Closing an energy window from both sides: 6 electrons in 6 orbitals of the molecule BC=C(C)N

The molecule C₃H₈BN (SMILES BC=C(C)N, with its heavy atoms numbered from the left). Bond lengths in Å: C2–C3 1.36; B–H7 1.17. We keep 6 electrons in 6 localized RHF/6-31G orbitals, and freeze the other 32. Filled in the mean field: 1 = σ(B–H7), 2 = p(N), 3 = π(C2–C3). Empty: 4 = p(B), 5 = π*(C2–C3), 6 = σ*(B–H7).

H = Σ h_pq E_pq + ½ Σ (pq|rs)(E_pq E_rs − δ_qr E_ps), where E_pq = a_p†a_q + b_p†b_q, and a and b annihilate up and down electrons. Our bounds are for this finite model, defined by these rounded integrals, with h_pq = h_qp, (pq|rs) = (qp|rs) = (rs|pq) and all others zero. Repulsion integrals under 3 were replaced by their mean field. All energies are in millihartree.
h11 = −1888, h22 = −1842, h33 = −1721, h44 = −1445, h55 = −1415, h66 = −1086, h12 = 1, h13 = −1, h16 = −44, h23 = −72, h24 = −2, h25 = −12, h34 = 1, h35 = −1, h45 = −72, h46 = −1, h56 = −1
(11|11) = 629, (11|22) = 139, (11|33) = 223, (11|44) = 393, (11|55) = 182, (11|66) = 594, (22|22) = 616, (22|33) = 248, (22|44) = 181, (22|55) = 342, (22|66) = 150, (33|33) = 425, (33|44) = 296, (33|55) = 417, (33|66) = 238, (44|44) = 453, (44|55) = 248, (44|66) = 409, (55|55) = 497, (55|66) = 195, (66|66) = 605
(14|14) = 32, (16|16) = 143, (23|23) = 9, (24|24) = 5, (25|25) = 52, (34|34) = 44, (35|35) = 109, (45|45) = 16, (46|46) = 28
(11|16) = −56, (11|23) = −14, (11|24) = −19, (11|25) = −12, (11|34) = 54, (11|35) = 37, (11|45) = −11, (22|16) = 18, (22|23) = 15, (22|24) = 33, (22|25) = 100, (22|34) = −23, (22|35) = −54, (22|45) = 24, (33|16) = 32, (33|25) = −47, (33|34) = −56, (33|35) = 32, (33|45) = −22, (44|16) = 72, (44|23) = −15, (44|24) = −19, (44|25) = −18, (44|34) = 49, (44|35) = 48, (44|45) = −16, (55|16) = 24, (55|23) = 21, (55|24) = 6, (55|25) = −41, (55|34) = −68, (55|35) = −47, (66|16) = −53, (66|23) = −14, (66|24) = −19, (66|25) = −13, (66|34) = 55, (66|35) = 38, (66|45) = −12
(12|14) = −3, (13|14) = 8, (13|46) = 7, (14|36) = 7, (14|46) = 26, (16|24) = −4, (16|34) = 13, (16|35) = 7, (23|25) = −5, (23|34) = −3, (23|35) = −29, (23|45) = 9, (24|25) = 11, (24|34) = −8, (25|34) = 12, (25|35) = 3, (25|45) = 5, (34|35) = −3, (34|45) = 8, (35|45) = −38, (36|46) = 7

We want a narrow window on the energy E of the lowest singlet. Is the lower bound or the trial state more at fault? The variational 2-RDM (two-electron reduced density matrix) lower bound, or bootstrap, is a semidefinite program. Its unknowns are the one- and two-body moments (expectation values), and it minimizes ⟨H⟩ under conditions that the true state meets. The moments that it finds, the minimizer, need not be those of any state. They can be taken real, and averaged over spin rotations. We start with the sum rules ⟨N⟩ = 6, ⟨E_pq N⟩ = 6⟨E_pq⟩ and ⟨S²⟩ = 0, and with ⟨O†O⟩ ≥ 0 for every O that removes two electrons (the P condition), adds two (Q) or moves one (G). At each step we try further conditions, going on to larger ones, up to a limit, if none gains much. We shortlist them by their results, and from that list keep the cheapest that gains at least two thirds as much as the best. We then try some larger trial states, and take the smallest that would gain more than that condition did. As if full CI were out of reach, we allow at most 148 coefficients.

For orbital 1, say, α1 = a1†a1, β1 = b1†b1, α1′ = 1 − α1, n1 = E11, m1 = 2 − n1, S1 is its spin, and z1, s1 and d1 project on zero, single and double occupation. A configuration lists the number of electrons in each orbital. The upper bound comes from a cheap configuration-interaction (CI) trial state, here CI in the configurations 222000, 220020, 022002, 220200, 202020 and 022200, at −6840.509. Its main configurations, with their weights rounded down, are 222000 97.3%, 220020 1.6%, 022002 0.67%, 220200 0.18%, 202020 0.12%, 022200 0.07%. We start from the minimizer's likeliest configuration, and add others, now and later, in order of their gains in perturbation theory. Numbers are computed in floating point unless they are called proved. Proved bounds are rounded outwards. Unproved energies and gains can be off by 1 in their last digit, as we round them so that they add up. Working uses the printed numbers, an expectation value given without working uses the unrounded moments, and a 0 may be a small number rounded.

Step 1. P, Q and G give −6846.239, which leaves a gap of 5.730. We show a few of the moments, rounded, in units of 10⁻⁴. We mostly pick ones that differ a lot from the trial state's, or that a test below depends on.
moment | meaning | trial state | minimizer
d6 | σ*(B–H7) doubly occupied | 67 | 74
n4 | electrons in p(B) | 51 | 165
m1m3 | holes in σ(B–H7) times holes in π(C2–C3) | 0 | 146
m1n4 | holes in σ(B–H7) times electrons in p(B) | 28 | 158
m1n6 | holes in σ(B–H7) times electrons in σ*(B–H7) | 268 | 307
S4·S6 | spin correlation of p(B) and σ*(B–H7) | 0 | −7
E52E43 | electrons from p(N) to π*(C2–C3) and from π(C2–C3) to p(B) | 0 | −745
Against the trial state, the minimizer changes the terms of H that move no electrons by +9.45. Among the others, it saves most on moving two electrons from p(N) and π(C2–C3) to p(B) and π*(C2–C3) (−1.79), then a pair from π(C2–C3) to p(B) (−1.79), then a pair from π(C2–C3) to π*(C2–C3) (−1.64).
With K = n4 + n5 + n6 electrons excited, ⟨K(K − 1)⟩/⟨K⟩ would be 1 for double excitations alone. It is 1.00 in the trial state and 1.62 in the minimizer, whose excitations come in larger bunches.

Erdahl's T1 condition is ⟨O†O + OO†⟩ ≥ 0 for any sum O of products of three annihilators. The three-body terms cancel. T2 is like T1, but for products of a creator followed by two annihilators. The negative eigenvalues of the whole T1 matrix, over spin orbitals, add up to −628 in those units, with most weight on products of the orbitals 146 (22%), 235 (22%), 335 (7%) and 355 (5%). Those of T2 add up to −2653, led by 4†35 (5%), 5†34 (4%), 3†16 (4%) and 5†35 (3%).

To find the numbered tests, we scan thousands of simple inequalities at the minimizer, and pick a few that it breaks, favouring short ones with a large estimated gain.

(1) The spin of σ*(B–H7) can't pair fully with p(N) and p(B) at once. They have spin j ≤ 1, and its product with a spin ½ is at least −(j + 1)/2. So S6·(S2 + S4) ≥ −s6.
⟨s6 + S2·S6 + S4·S6⟩ = 7 + (−6) + (−7) = −6, which is impossible. The trial state gives 0.

(2) An odd number of electrons in σ(B–H7), p(B) and σ*(B–H7) leaves a net spin. With Y = m1 − n4 − n6 + 1 and T = S1 − S4 − S6, Y + 2Tz is odd, so its square is at least 1, and averaging over rotations gives 3Y² + 4T² ≥ 3.
⟨Y²⟩ = ⟨1 + 3 m1 − n4 − n6 + 2 z1 + 2 d4 + 2 d6 − 2 m1n4 − 2 m1n6 + 2 n4n6⟩ = 10000 + 3(183) − 165 − 154 + 2(91) + 2(69) + 2(74) − 2(158) − 2(307) + 2(41) = 9850
⟨T²⟩ = ⟨¾ s1 + ¾ s4 + ¾ s6 − 2 S1·S4 − 2 S1·S6 + 2 S4·S6⟩ = ¾(2) + ¾(26) + ¾(7) − 2(4) − 2(−1) + 2(−7) = 6.25
⟨3Y² + 4T² − 3⟩ = 3(9850) + 4(6.25) − 30000 = −425, which is impossible. The trial state gives 0.

Braces limit O to some orbitals. Three sets in braces give the orbitals for each of O's three factors. Doublet or quartet limits O to that spin. We can ask that a few orbitals have a positive reduced density matrix, with only the electron numbers and spins that the other orbitals can complete. Its higher moments are new unknowns, shared with any other condition on those orbitals.
A condition's cost is its number of Lagrange multipliers: one for an equation or inequality, and r(r + 1)/2 for each spin block with r rows, which makes 2034 for P, Q and G. Its least eigenvalue is that of its matrix at the current minimizer, in the moments' units, with a row for each distinct product of operators. Its gain is the rise in the bound when we add it and solve again. A density matrix has a row for each allowed state. Higher moments are chosen to make the least eigenvalue as large as possible, even where kept conditions share them.
To search for good orbitals for a type of condition, we estimate the gains of many choices, solve with up to three of the most promising, and list the best. Other candidates may just take the orbitals of a numbered test. In all we solve with 13 conditions, and list 7.
condition | cost | least eigenvalue | gain
(2) alone | 1 | – | 0.447
(1) alone | 1 | – | 0.022
T1 on {1}{4}{6} | 4 | −19 | 0.752
quartet T2 on {1,3}†{1,6}{4,6} | 21 | −10 | 0.294
quartet T2 on {3,4,5} | 45 | −13 | 0.185
density matrix of {1,4,6} | 105 | −1.2 | 1.233
density matrix of {2,4,6} | 105 | −0.20 | 0.027
We keep the density matrix of {1,4,6}, and the gap falls to 4.497.

We can also lower the upper bound. The trial state has 6 coefficients, one for each spin-adapted configuration, and we try some with more.
trial state | coefficients | fall in energy
the same CI with 211110 and 221010 added | 9 | 1.177
CI with a fixed number of electrons in each group of orbitals (2 in {1,6}, 2 in {2,4}, 2 in {3,5}) | 37 | −2.537
CISD (up to two electrons moved from 222000) | 55 | 2.513
CISDT (up to three electrons moved from 222000) | 120 | 2.650
We move to CISD (up to two electrons moved from 222000), at −6843.022, and the gap falls to 1.984.

Step 2.
moment | meaning | trial state | minimizer
m1m3 | holes in σ(B–H7) times holes in π(C2–C3) | 4 | 255
m1n4 | holes in σ(B–H7) times electrons in p(B) | 33 | 91
m1n5 | holes in σ(B–H7) times electrons in π*(C2–C3) | 1 | 238
m1n6 | holes in σ(B–H7) times electrons in σ*(B–H7) | 269 | 292
E61² | a pair from σ(B–H7) to σ*(B–H7) | −1602 | −1666
⟨K(K − 1)⟩/⟨K⟩ is 1.80, against 0.98 in the trial state.

The negative eigenvalues of T1 add up to −503, led by 345 (13%), 336 (11%), 155 (11%) and 235 (8%). Those of T2 add up to −2655, led by 3†15 (9%), 5†36 (7%), 3†35 (4%) and 5†35 (4%).

(3) An odd number of electrons in σ(B–H7), p(N) and σ*(B–H7) leaves a net spin. With Y = m1 + m2 − n6 − 1 and T = S1 + S2 + S6, Y + 2Tz is odd, so 3Y² + 4T² ≥ 3.
⟨Y²⟩ = ⟨1 − m1 − m2 + 3 n6 + 2 z1 + 2 z2 + 2 d6 + 2 m1m2 − 2 m1n6 − 2 m2n6⟩ = 10000 − 186 − 77 + 3(149) + 2(87) + 2(27) + 2(71) + 2(5) − 2(292) − 2(17) = 9946
⟨T²⟩ = ⟨¾ s1 + ¾ s2 + ¾ s6 + 2 S1·S2 + 2 S1·S6 + 2 S2·S6⟩ = ¾(13) + ¾(23) + ¾(7) + 2(−2) + 2(−2) + 2(−7) = 10.25
⟨3Y² + 4T² − 3⟩ = 3(9946) + 4(10.25) − 30000 = −121, which is impossible. The trial state gives 13.8.

(4) This tests the amplitude for moving an electron from π(C2–C3) to p(B) with the T1 operators u = b1a4a6 and v = b1a3a6, writing (u,v) for ⟨u†v + vu†⟩.
(u,u) = ⟨β1α4α6 + β1′α4′α6′⟩ = ⟨½ m1 − ¼ m1n4 − ¼ m1n6 + ¼ n4n6 − ⅓ S1·S4 − ⅓ S1·S6 + ⅓ S4·S6⟩ = ½(186) − ¼(91) − ¼(292) + ¼(16) − ⅓(1) − ⅓(−2) + ⅓(−4) = 0.25
(v,v) = ⟨β1α3α6 + β1′α3′α6′⟩ = ⟨½ n6 + ¼ m1m3 − ¼ m1n6 − ¼ m3n6 − ⅓ S1·S3 − ⅓ S1·S6 + ⅓ S3·S6⟩ = ½(149) + ¼(255) − ¼(292) − ¼(201) − ⅓(−1) − ⅓(−2) + ⅓(2) ≈ 16.7
(u,v) = ⟨−a4†a3β1′ + a4†a3α6⟩ = ⟨−⅓ E43m1 + ⅙ E43n6 + ⅙ E41E13 − ⅙ E63E46⟩ = −⅓(23) + ⅙(−5) + ⅙(−5) − ⅙(7) = −10.5
For O = 3u + v, (O,O) = 9(0.25) + 16.7 + 6(−10.5) ≈ −44, which is impossible. The trial state gives 9.1. Mixing in 44/53.1 ≈ 83% of the trial state would repair it, so alone it can close at most that much of the gap.

We solve with 12 conditions, and list 7.
condition | cost | least eigenvalue | gain
(4) alone | 1 | – | 0.069
(3) alone | 1 | – | 0.026
T1 on {1}{4}{6} | 4 | 0 | 0.000
density matrix of {5,6} | 15 | −1.5 | 0.002
quartet T2 on {3,4,5} | 45 | −12 | 0.167
density matrix of {1,2,6} | 105 | −0.32 | 0.026
T1 on {4,5}{2,3,4}{2,3,4} | 130 | −22 | 0.677
The last addition has cut the gain of T1 on {1}{4}{6} from 0.752 to 0.000. We keep T1 on {4,5}{2,3,4}{2,3,4}, and the gap falls to 1.307.

trial state | coefficients | fall in energy
the same CI with 020022, 201120, 020202, 002022, 210210, 020220, 200220 and 120201 added | 63 | 0.525
multireference CISD (up to two electrons moved from 222000 or 220020) | 85 | 0.460
CI with at most two singly occupied orbitals | 110 | −0.441
multireference CISD (up to two electrons moved from 222000, 220020 or 022002) | 112 | 0.582
The condition gained more, so the trial state stays.

Step 3. The unit is now 10⁻⁵.
moment | meaning | trial state | minimizer
m1m3 | holes in σ(B–H7) times holes in π(C2–C3) | 41 | 2120
m1n4 | holes in σ(B–H7) times electrons in p(B) | 329 | 626
m1n5 | holes in σ(B–H7) times electrons in π*(C2–C3) | 8 | 2063
m1n6 | holes in σ(B–H7) times electrons in σ*(B–H7) | 2693 | 2904
E61² | a pair from σ(B–H7) to σ*(B–H7) | −16018 | −16673
Against the trial state, the minimizer changes the terms of H that move no electrons by +3.30. Among the others, it saves most on moving a pair from σ(B–H7) to σ*(B–H7) (−0.94), then a pair from π(C2–C3) to π*(C2–C3) (−0.70), then a pair from σ(B–H7) to p(B) (−0.41).
⟨K(K − 1)⟩/⟨K⟩ is 1.64, against 0.98 in the trial state.

The negative eigenvalues of T1 add up to −2320, led by 336 (19%), 155 (16%), 345 (6%) and 146 (6%). Those of T2 add up to −16529, led by 3†15 (11%), 5†36 (10%), 3†35 (4%) and 5†35 (4%).

(5) This tests the amplitude for moving an electron from π(C2–C3) to p(B) with the T1 operators u = a1b4a6, v = b1a4a6 and w = a1b3a6.
(u,u) = ⟨α1β4α6 + α1′β4′α6′⟩ = ⟨½ m1 − ¼ m1n4 − ¼ m1n6 + ¼ n4n6 − ⅓ S1·S4 + ⅓ S1·S6 − ⅓ S4·S6⟩ = 16
(v,v) = ⟨β1α4α6 + β1′α4′α6′⟩ = ⟨½ m1 − ¼ m1n4 − ¼ m1n6 + ¼ n4n6 − ⅓ S1·S4 − ⅓ S1·S6 + ⅓ S4·S6⟩ = 8
(w,w) = ⟨α1β3α6 + α1′β3′α6′⟩ = ⟨½ n6 + ¼ m1m3 − ¼ m1n6 − ¼ m3n6 − ⅓ S1·S3 + ⅓ S1·S6 − ⅓ S3·S6⟩ = 50
(u,v) = ⟨−a1†b4†b1a4⟩ = ⟨⅔ S1·S4⟩ = 10
(u,w) = ⟨−b4†b3α1′ + b4†b3α6⟩ = ⟨−⅓ E43m1 + ⅓ E43n6 + ⅙ E41E13 + ⅙ E63E46⟩ = −28
(v,w) = ⟨−a4†b1†b3a1⟩ = ⟨⅙ E43m1 − ⅓ E41E13⟩ = 23
For O = 2u − 2v + w, (O,O) = 4(16) + 4(8) + 50 − 8(10) + 4(−28) − 4(23) = −138, which is impossible. The trial state gives 54. So alone it can close at most 138/192 ≈ 72% of the gap.

We solve with 23 conditions, and list 9. From a long list like this one we also drop some at random, but never the best of all.
condition | cost | least eigenvalue | gain
(5) alone | 1 | – | 0.016
quartet T2 on {3,4,5} | 45 | −35 | 0.038
density matrix of {3,4,5} | 105 | −4.2 | 0.088
T1 on {2,3,4,5} | 220 | −94 | 0.253
T1 on {1,3,4,6} | 220 | −57 | 0.071
quartet T2 on {2,3,4,5} | 300 | −64 | 0.245
quartet T2 on {1,3,4,6}†{1,4,5,6}{3,4,5,6} | 820 | −90 | 0.204
density matrix of {2,3,4,5} | 860 | −3.2 | 0.450
T1 on {1,2,3,4,5} | 875 | −158 | 0.332
We keep the density matrix of {2,3,4,5}, and the gap falls to 0.857.

trial state | coefficients | fall in energy
the same CI with 020022, 201120 and 020202 added | 58 | 0.401
the same CI with 020022, 201120, 020202, 002022, 210210, 020220, 200220 and 120201 added | 63 | 0.525
multireference CISD (up to two electrons moved from 222000, 220020 or 022002) | 112 | 0.582
CISDT (up to three electrons moved from 222000) | 120 | 0.137
We move to the same CI with 020022, 201120, 020202, 002022, 210210, 020220, 200220 and 120201 added, at −6843.547, and the gap falls to 0.332.

Step 4. The unit is now 10⁻⁴.
moment | meaning | trial state | minimizer
m1m3 | holes in σ(B–H7) times holes in π(C2–C3) | 10 | 243
m1n5 | holes in σ(B–H7) times electrons in π*(C2–C3) | 7 | 237
m3n6 | holes in π(C2–C3) times electrons in σ*(B–H7) | 10 | 240
E43² | a pair from π(C2–C3) to p(B) | −938 | −968
E61² | a pair from σ(B–H7) to σ*(B–H7) | −1653 | −1671
⟨K(K − 1)⟩/⟨K⟩ is 1.72, against 1.00 in the trial state.

The negative eigenvalues of T1 add up to −259, led by 336 (34%), 155 (27%), 146 (6%) and 235 (4%). Those of T2 add up to −1901, led by 5†36 (19%), 3†15 (16%), 5†35 (5%) and 6†55 (4%).

(6) This tests the amplitude for moving a pair from π(C2–C3) to π*(C2–C3) with the T1 operators u = a3b3a6, v = a5b5a6 and w = a4b4a6.
(u,u) = ⟨α3β3α6 + α3′β3′α6′⟩ = ⟨½ n6 + z3 − ½ m3n6⟩ = 163
(v,v) = ⟨α5β5α6 + α5′β5′α6′⟩ = ⟨1 − n5 − ½ n6 + d5 + ½ n5n6⟩ = 9817
(w,w) = ⟨α4β4α6 + α4′β4′α6′⟩ = ⟨1 − n4 − ½ n6 + d4 + ½ n4n6⟩ = 9880
(u,v) = ⟨a5†b5†b3a3⟩ = ⟨½ E53²⟩ = −1336
(u,w) = ⟨a4†b4†b3a3⟩ = ⟨½ E43²⟩ = −484
(v,w) = ⟨a5†b5†b4a4⟩ = ⟨½ E54²⟩ = 70
For O = 16u + 2v + w, (O,O) = 256(163) + 4(9817) + 9880 + 64(−1336) + 32(−484) + 4(70) = −9836, which is impossible. The trial state gives 18828. So alone it can close at most 9836/28664 ≈ 34% of the gap.

T2′ extends T2 by letting each of its two squares add its own single annihilators, on any of the same orbitals, to O.
We solve with 13 conditions, and list 6.
condition | cost | least eigenvalue | gain
(6) alone | 1 | – | 0.012
density matrix of {1,3,6} | 105 | −3.1 | 0.043
T2′ on {3,4,6}†{6}{1,3} | 231 | −3.8 | 0.102
T1 on {1,2,3,4,5} | 875 | −34 | 0.015
T1 on {1,3,4,5,6} | 875 | −46 | 0.089
quartet T2 on {1,3,4,5,6} | 1275 | −45 | 0.160
We keep quartet T2 on {1,3,4,5,6}, and the gap falls to 0.172.

trial state | coefficients | fall in energy
the same CI with 021012, 011112 and 120021 added | 67 | 0.043
the same CI with 021012, 011112, 120021, 021120, 002112, 011202, 020112 and 021210 added | 72 | 0.070
multireference CISD (up to two electrons moved from 222000, 220020 or 022002) | 112 | 0.057
The condition gained more, so the trial state stays.

We stop here, as the gap is under 0.3.

These four additions cost 2370. Leaving out each addition in turn would lose 0.034, 0.000, 0.336 and 0.160. So T1 on {4,5}{2,3,4}{2,3,4} could now be dropped. For comparison, with the last trial state, P, Q and G would leave 0.311 with all of T1 at a cost of 2695, or 0.098 with all of T2′ at a cost of 30201.

For the conditions that we kept, the Lagrange multipliers write H as a constant plus terms with nonnegative expectation values (a sum-of-squares certificate, too long to print). Rounding them and the trial state, checking in exact arithmetic and rounding the result outwards proves −6843.719 ≤ E ≤ −6843.547.
Evaluating the certificate in the trial state shows where the remaining gap is, rounded so as to add up: 0.008 in P, 0.015 in Q, 0.080 in G, 0.007 in the density matrix of {1,4,6}, 0.046 in the density matrix of {2,3,4,5} and 0.016 in quartet T2 on {1,3,4,5,6}. The other condition has under 0.001. Full CI, which is affordable here, gives −6843.638, so 0.091 of the gap is the trial state's own error.